Li₄H¹²⁺ as an even chain of five: a lower bound from the local energy of a combination of Slater functions

An electron moves around these fixed nuclei, with positions (x, y, z) in bohr:
  1: charge 1 at (0, 0, −1.486)
  2: charge 3 at (0, 0, −0.886)
  3: charge 3 at (0, 0, −0.286)
  4: charge 3 at (0, 0, 0.314)
  5: charge 3 at (0, 0, 0.914)
E is the ground-state energy. In atomic units, without the constant repulsion between the nuclei, H = −∇²/2 + V, where V is the sum over the nuclei of −(charge)/(distance from the nucleus). Write Δ for ∇².
A variational calculation with many Gaussians gives E ≈ −18.40 (computed). The task is to prove a lower bound without a basis set.

Terms that are alike share a coefficient, and are written as sums:
  Σ is over all the nuclei
  Σ_A is over nucleus 1
  Σ_B is over nucleus 2
  Σ_C is over nucleus 3
  Σ_D is over nucleus 4
  Σ_K is over the pair (1, 2), 0.60 apart
  Σ_L is over the pair (2, 3), 0.60 apart
  Σ_M is over the pair (3, 4), 0.60 apart
  Σ_N is over the pair (4, 5), 0.60 apart
Inside a sum, a is the electron's distance from the first nucleus and b from the second. So |∇a| = 1 and Δa = 2/a, and c = ∇a·∇b is the cosine of the angle between the directions to the two nuclei. Also r² = x² + y² + z².

For a positive function P, which may have cusps but no kink across a surface, the local energy of φ = P is
  W = Hφ/φ = V − ΔP/(2P).
For any state ψ, integration by parts gives ⟨ψ|H − W|ψ⟩ = ∫|∇ψ − ψ∇φ/φ|²/2 ≥ 0, so E ≥ inf W (Barta's inequality). If P is a linear combination of fixed functions, W ≥ a given bound is one linear constraint on the coefficients for each point, so the best bound comes from linear programs, and needs no integrals. Only a few constraints are active. Adding a multiple of f to P changes W at the rate ((V − W)f − Δf/2)/P. The sum of these rates, weighted by the active constraints' Lagrange multipliers, is the rate at which the best bound starts to change, so it gives the coefficient's sign. The exception is an f that outgrows P far away, as a negative coefficient would then make P negative. Limits are for ε → 0⁺. Where W diverges, the constraint is that its leading coefficient is not negative, and the rates are those of that coefficient. The rates use the printed coefficients. Multipliers and optimized values are only computed. The multipliers add up to 1, apart from those where W diverges, and negligible ones are left out. “Proved” means that P > 0 and W ≥ the bound were verified for all configurations by interval arithmetic on boxes, with 1/r as a coordinate far away, and with each pole bounded through its coefficient. Proved bounds are rounded down, and the gaps and their percentages come from the bounds and E as printed.

Far away, W tends to −k²/2 if P falls off as exp(−kr), so the bound can only approach E if k ≤ √(−2E) ≈ 6.07. Start with equal orbitals on all the nuclei, P = Σ(exp(−5.6a)). At a nucleus, W has a pole with coefficient 5.6/P minus the charge. For one nucleus of each kind:
  nucleus 1: P ≈ 1.036, coefficient 4.405
  nucleus 2: P ≈ 1.071, coefficient 2.229
  nucleus 3: P ≈ 1.072, coefficient 2.224
  nucleus 4: P ≈ 1.071, coefficient 2.229
  nucleus 5: P ≈ 1.036, coefficient 2.405
No pole is negative, and E ≥ −24.8 is proved, which leaves a gap of 6.4 to the computed E. W is lowest at (0, 0, 0.01), 0.30 from nuclei 3 and 4, which is constraint (1).

Each new term comes from a scan of simple ones, with exponents and constants sized from the variational calculation. Every candidate in turn is added, with all the coefficients roughly optimized, and is set aside if that fails or makes them very large. One of the rest is picked by how close its bound comes to the computed E, with a penalty for a long formula. The other candidates shown are sampled afterwards, favouring those that gain, but leaving out any that beat it or nearly tie. Pairs of the candidates shown are tried too, though some may be skipped. A pair is kept only if it looks clearly better than those tried that include the term picked and have no tiny coefficient. The search also tries dropping a term that it added earlier. These tries are reported only when they are adopted.

Round 1. About 160 candidates are tried for a term βf, including these:
  f = Σ_N(exp(−2.8a − 2.8b)/(a + b)), Δf = Σ_N((−5.6/(a(a + b)) − 5.6/(b(a + b)) + 15.68(1 + c)/(a + b) − 2/(a(a + b)²) − 2/(b(a + b)²) + 11.2(1 + c)/(a + b)² + 4(1 + c)/(a + b)³) exp(−2.8a − 2.8b)).
  f = Σ_C(a exp(−5.6a)), Δf = Σ_C((2/a − 22.4 + 31.36a) exp(−5.6a)). It outgrows P far away, so β ≥ 0.
  f = Σ_C(exp(−10a)), Δf = Σ_C((100 − 20/a) exp(−10a)).
  f = Σ_L((b² − a²) exp(−15b)), Δf = Σ_L((30a²/b − 90b − 225a² + 60ac + 225b²) exp(−15b)).
  f = Σ_M(b exp(−5.6a)), Δf = Σ_M((2/b − 11.2b/a + 31.36b − 11.2c) exp(−5.6a)). It outgrows P far away, so β ≥ 0.
With all the coefficients optimized again:
  f | rate at (1) | best β | bound
  Σ_N(exp(−2.8a − 2.8b)/(a + b)) | −1.0 | −0.070 | −24.7
  Σ_C(a exp(−5.6a)) | 1.2 | 1.9 | −23.3
  Σ_C(exp(−10a)) | −2.5 | −0.34 | −23.9
  Σ_L((b² − a²) exp(−15b)) | 0.86 | 0.55 | −24.3
  Σ_M(b exp(−5.6a)) | −4.3 | no gain (meaning under about 1% of what is left to gain)
Keep Σ_C(a exp(−5.6a)), so that P = Σ(exp(−5.6a)) + β Σ_C(a exp(−5.6a)).
With β = 2, E ≥ −23.3 is proved, which leaves a gap of 4.9.
At the optimum, the active constraints are:
  (1) (0, 0, 0.6), 0.29 from nucleus 4: multiplier 0.82
  (2) (0, 0, 0.04), 0.27 from nucleus 4: multiplier 0.18

Round 2. About 160 candidates are tried for a term γf, including these:
  f = Σ_M((a + b) exp(−2.8a − 2.8b)), Δf = Σ_M((2/a − 5.6(a + b)/a + 2/b − 5.6(a + b)/b − 11.2(1 + c) + 15.68(1 + c)(a + b)) exp(−2.8a − 2.8b)).
  f = Σ_M(exp(−4.48a − 1.12b)), Δf = Σ_M((−8.96/a − 2.24/b + 1.2544(17 + 8c)) exp(−4.48a − 1.12b)).
  f = Σ_L(exp(−5.6b)/(1 + a)), Δf = Σ_L((−11.2/(b(1 + a)) + 31.36/(1 + a) − 2/(a(1 + a)²) + 11.2c/(1 + a)² + 2/(1 + a)³) exp(−5.6b)).
  f = Σ_D(a² exp(−10a)), Δf = Σ_D((6 − 60a + 100a²) exp(−10a)).
  f = Σ_M(exp(−2.8a − 5.6b)), Δf = Σ_M((−5.6/a − 11.2/b + 7.84(5 + 4c)) exp(−2.8a − 5.6b)).
With all the coefficients optimized again:
  f | rates at (1), (2) | weighted sum | best γ | bound
  Σ_M((a + b) exp(−2.8a − 2.8b)) | 0.028, 0.75 | 0.16 | 0.94 | −23.2
  Σ_M(exp(−4.48a − 1.12b)) | −0.33, 2.7 | 0.22 | no gain
  Σ_L(exp(−5.6b)/(1 + a)) | −0.10, −0.91 | −0.25 | −0.36 | −23.2
  Σ_D(a² exp(−10a)) | 0.19, 0.15 | 0.18 | 8.5 | −22.1
  Σ_M(exp(−2.8a − 5.6b)) | −0.65, 3.6 | 0.12 | no gain
Keep Σ_D(a² exp(−10a)), so that P = Σ(exp(−5.6a)) + β Σ_C(a exp(−5.6a)) + γ Σ_D(a² exp(−10a)).
With γ = 9 and β = 2.3, E ≥ −22.2 is proved, which leaves a gap of 3.8.
At the optimum, the active constraints are:
  (1) (0, 0, −0.616), 0.27 from nucleus 2: multiplier 0.96
  (2) (0, 0, 0.63), 0.28 from nucleus 5: multiplier 0.04
  (3) (ε, 0, −0.286), on nucleus 3: the coefficient of 1/ε in W, multiplier 0.47

Round 3. About 160 candidates are tried for a term δf, including these:
  f = Σ_C(a³ exp(−5.6a)), Δf = Σ_C((12a − 44.8a² + 31.36a³) exp(−5.6a)). It outgrows P far away, so δ ≥ 0.
  f = Σ_K((a² − b²) exp(−10a)), Δf = Σ_K((−60a + 20b²/a + 100a² − 100b² + 40bc) exp(−10a)).
  f = Σ_C(a² exp(−5.6a)), Δf = Σ_C((6 − 33.6a + 31.36a²) exp(−5.6a)). It outgrows P far away, so δ ≥ 0.
  f = Σ_K(exp(−5.6a)/(1 + b)), Δf = Σ_K((−11.2/(a(1 + b)) + 31.36/(1 + b) − 2/(b(1 + b)²) + 11.2c/(1 + b)² + 2/(1 + b)³) exp(−5.6a)).
  f = Σ_M(b exp(−5.6a)).
  f = Σ_B(a³ exp(−5.6a)), Δf = Σ_B((12a − 44.8a² + 31.36a³) exp(−5.6a)). It outgrows P far away, so δ ≥ 0.
With all the coefficients optimized again:
  f | best δ | bound
  Σ_C(a³ exp(−5.6a)) | no gain
  Σ_K((a² − b²) exp(−10a)) | no gain
  Σ_C(a² exp(−5.6a)) | 4.2 | −21.7
  Σ_K(exp(−5.6a)/(1 + b)) | −0.98 | −21.9
  Σ_M(b exp(−5.6a)) | 0.19 | −21.9
  Σ_B(a³ exp(−5.6a)) | no gain
Keep Σ_C(a² exp(−5.6a)), so that P = Σ(exp(−5.6a)) + β Σ_C(a exp(−5.6a)) + γ Σ_D(a² exp(−10a)) + δ Σ_C(a² exp(−5.6a)).
With δ = 4, γ = 20 and β = 2.2, E ≥ −21.9 is proved, which leaves a gap of 3.5.

Round 4. So far k = 5.6. Try other values in P = Σ(exp(−ka)) + β Σ_C(a exp(−ka)) + γ Σ_D(a² exp(−10a)) + δ Σ_C(a² exp(−ka)), optimizing the coefficients for each:
  k = 4.3: −22.05
  k = 4.8: −21.70
  k = 5.2: −21.74
  k = 5.6: −21.74
  k = 5.7: −21.84
  k = 6: −22.71
Keep k = 4.8, so that P = Σ(exp(−4.8a)) + β Σ_C(a exp(−4.8a)) + γ Σ_D(a² exp(−10a)) + δ Σ_C(a² exp(−4.8a)).
With δ = 0, γ = 10 and β = 1.4, E ≥ −21.8 is proved, which leaves a gap of 3.4.

Round 5. About 160 candidates are tried for a term ηf, including these:
  f = Σ_C(a² exp(−10a)), Δf = Σ_C((6 − 60a + 100a²) exp(−10a)).
  f = Σ_N(exp(−2.4a − 4.8b)), Δf = Σ_N((−4.8/a − 9.6/b + 5.76(5 + 4c)) exp(−2.4a − 4.8b)).
  f = Σ_L(b² exp(−4.8a)), Δf = Σ_L((6 − 9.6b²/a + 23.04b² − 19.2bc) exp(−4.8a)).
  f = Σ_K((a − b) exp(−4.8a)), Δf = Σ_K((2/a − 2/b − 19.2 + 9.6b/a + 23.04a − 23.04b + 9.6c) exp(−4.8a)).
  f = Σ_L((b² − a²) exp(−15b)).
  f = Σ_K(exp(−0.96a − 3.84b)), Δf = Σ_K((−1.92/a − 7.68/b + 0.9216(17 + 8c)) exp(−0.96a − 3.84b)).
With all the coefficients optimized again:
  f | best η | bound
  Σ_C(a² exp(−10a)) | 17 | −21.3
  Σ_N(exp(−2.4a − 4.8b)) | no gain
  Σ_L(b² exp(−4.8a)) | no gain
  Σ_K((a − b) exp(−4.8a)) | −1.1 | −21.6
  Σ_L((b² − a²) exp(−15b)) | −0.19 | −21.5
  Σ_K(exp(−0.96a − 3.84b)) | −0.60 | −21.5
Keep Σ_C(a² exp(−10a)), so that P = Σ(exp(−4.8a)) + β Σ_C(a exp(−4.8a)) + γ Σ_D(a² exp(−10a)) + δ Σ_C(a² exp(−4.8a)) + η Σ_C(a² exp(−10a)).
With η = 20, δ = 0.6, γ = 8 and β = −0.7, E ≥ −21.5 is proved, which leaves a gap of 3.1.

Round 6. The term Σ_C(a exp(−4.8a)) now adds little, as the others alone can reach −21.30.
Drop it, so that P = Σ(exp(−4.8a)) + γ Σ_D(a² exp(−10a)) + δ Σ_C(a² exp(−4.8a)) + η Σ_C(a² exp(−10a)).
With η = 15.9, δ = 0 and γ = 8, E ≥ −21.4 is proved, which leaves a gap of 3.0.

Round 7. About 160 candidates are tried for a term βf, including these:
  f = Σ_L(exp(−3.84a − 0.96b)), Δf = Σ_L((−7.68/a − 1.92/b + 0.9216(17 + 8c)) exp(−3.84a − 0.96b)).
  f = z² exp(−4.8√(0.5 + r²))/(0.5 + r²), Δf = (2/(0.5 + r²) − 33.6z²/((0.5 + r²)√(0.5 + r²)) − 14z²/(0.5 + r²)² + 23.04r²z²/(0.5 + r²)² + 24r²z²/((0.5 + r²)²√(0.5 + r²)) + 8r²z²/(0.5 + r²)³) exp(−4.8√(0.5 + r²)).
  f = Σ_A(exp(−4.8a)/(1 + a)), Δf = Σ_A((−9.6/(a(1 + a)) + 23.04/(1 + a) − 2/(a(1 + a)²) + 9.6/(1 + a)² + 2/(1 + a)³) exp(−4.8a)).
  f = Σ_L(b exp(−4.8a)), Δf = Σ_L((2/b − 9.6b/a + 23.04b − 9.6c) exp(−4.8a)).
  f = Σ_K(exp(−2.4a − 4.8b)), Δf = Σ_K((−4.8/a − 9.6/b + 5.76(5 + 4c)) exp(−2.4a − 4.8b)).
  f = Σ_L(ab exp(−7.5a − 7.5b)), Δf = Σ_L((2a/b + 2b/a − 15a(2 + c) − 15b(2 + c) + 2c + 112.5ab(1 + c)) exp(−7.5a − 7.5b)).
With all the coefficients optimized again:
  f | best β | bound
  Σ_L(exp(−3.84a − 0.96b)) | 0.15 | −20.92
  z² exp(−4.8√(0.5 + r²))/(0.5 + r²) | 3.2 | −21.25
  Σ_A(exp(−4.8a)/(1 + a)) | −0.78 | −21.16
  Σ_L(b exp(−4.8a)) | −0.61 | −20.82
  Σ_K(exp(−2.4a − 4.8b)) | −0.69 | −20.92
  Σ_L(ab exp(−7.5a − 7.5b)) | 9.7 | −20.87
Keep Σ_L(b exp(−4.8a)), so that P = Σ(exp(−4.8a)) + γ Σ_D(a² exp(−10a)) + δ Σ_C(a² exp(−4.8a)) + η Σ_C(a² exp(−10a)) + β Σ_L(b exp(−4.8a)).
With β = −0.6, η = 14, δ = 0.3 and γ = 15, E ≥ −20.9 is proved, which leaves a gap of 2.5.

Round 8. About 160 candidates are tried for a term ζf, including these:
  f = Σ_N(ab exp(−5a − 5b)), Δf = Σ_N((2a/b + 2b/a − 10a(2 + c) − 10b(2 + c) + 2c + 50ab(1 + c)) exp(−5a − 5b)).
  f = Σ_M((a + b) exp(−2.4a − 2.4b)), Δf = Σ_M((2/a − 4.8(a + b)/a + 2/b − 4.8(a + b)/b − 9.6(1 + c) + 11.52(1 + c)(a + b)) exp(−2.4a − 2.4b)).
  f = Σ_D(exp(−4.8a)/(0.3 + a)), Δf = Σ_D((−9.6/(a(0.3 + a)) + 23.04/(0.3 + a) − 2/(a(0.3 + a)²) + 9.6/(0.3 + a)² + 2/(0.3 + a)³) exp(−4.8a)).
  f = Σ_M(exp(−2.4a − 2.4b)/(a + b)), Δf = Σ_M((−4.8/(a(a + b)) − 4.8/(b(a + b)) + 11.52(1 + c)/(a + b) − 2/(a(a + b)²) − 2/(b(a + b)²) + 9.6(1 + c)/(a + b)² + 4(1 + c)/(a + b)³) exp(−2.4a − 2.4b)).
  f = Σ_N(exp(−5a − 5b)), Δf = Σ_N((−10/a − 10/b + 50 + 50c) exp(−5a − 5b)).
  f = z² exp(−10√(0.1 + r²)), Δf = (2 + 100r²z²/(0.1 + r²) + 10r²z²/((0.1 + r²)√(0.1 + r²)) − 70z²/√(0.1 + r²)) exp(−10√(0.1 + r²)).
  f = Σ_L((b² − a²) exp(−10b)), Δf = Σ_L((20a²/b − 60b − 100a² + 40ac + 100b²) exp(−10b)).
With all the coefficients optimized again:
  f | best ζ | bound
  Σ_N(ab exp(−5a − 5b)) | −3.0 | −20.78
  Σ_M((a + b) exp(−2.4a − 2.4b)) | no gain
  Σ_D(exp(−4.8a)/(0.3 + a)) | no gain
  Σ_M(exp(−2.4a − 2.4b)/(a + b)) | 0.060 | −20.49
  Σ_N(exp(−5a − 5b)) | no gain
  z² exp(−10√(0.1 + r²)) | −31 | −20.34
  Σ_L((b² − a²) exp(−10b)) | −0.084 | −20.75
Keep z² exp(−10√(0.1 + r²)), so that P = Σ(exp(−4.8a)) + γ Σ_D(a² exp(−10a)) + δ Σ_C(a² exp(−4.8a)) + η Σ_C(a² exp(−10a)) + β Σ_L(b exp(−4.8a)) + ζz² exp(−10√(0.1 + r²)).
With ζ = −30, β = −0.5, η = 7, δ = 0.09 and γ = 13, E ≥ −20.38 is proved, which leaves a gap of 2.0.

In all, P = Σ(exp(−4.8a)) + 13 Σ_D(a² exp(−10a)) + 0.09 Σ_C(a² exp(−4.8a)) + 7 Σ_C(a² exp(−10a)) − 0.5 Σ_L(b exp(−4.8a)) − 30z² exp(−10√(0.1 + r²))
gives E ≥ −20.38. The gap is 11% of the binding energy, −E.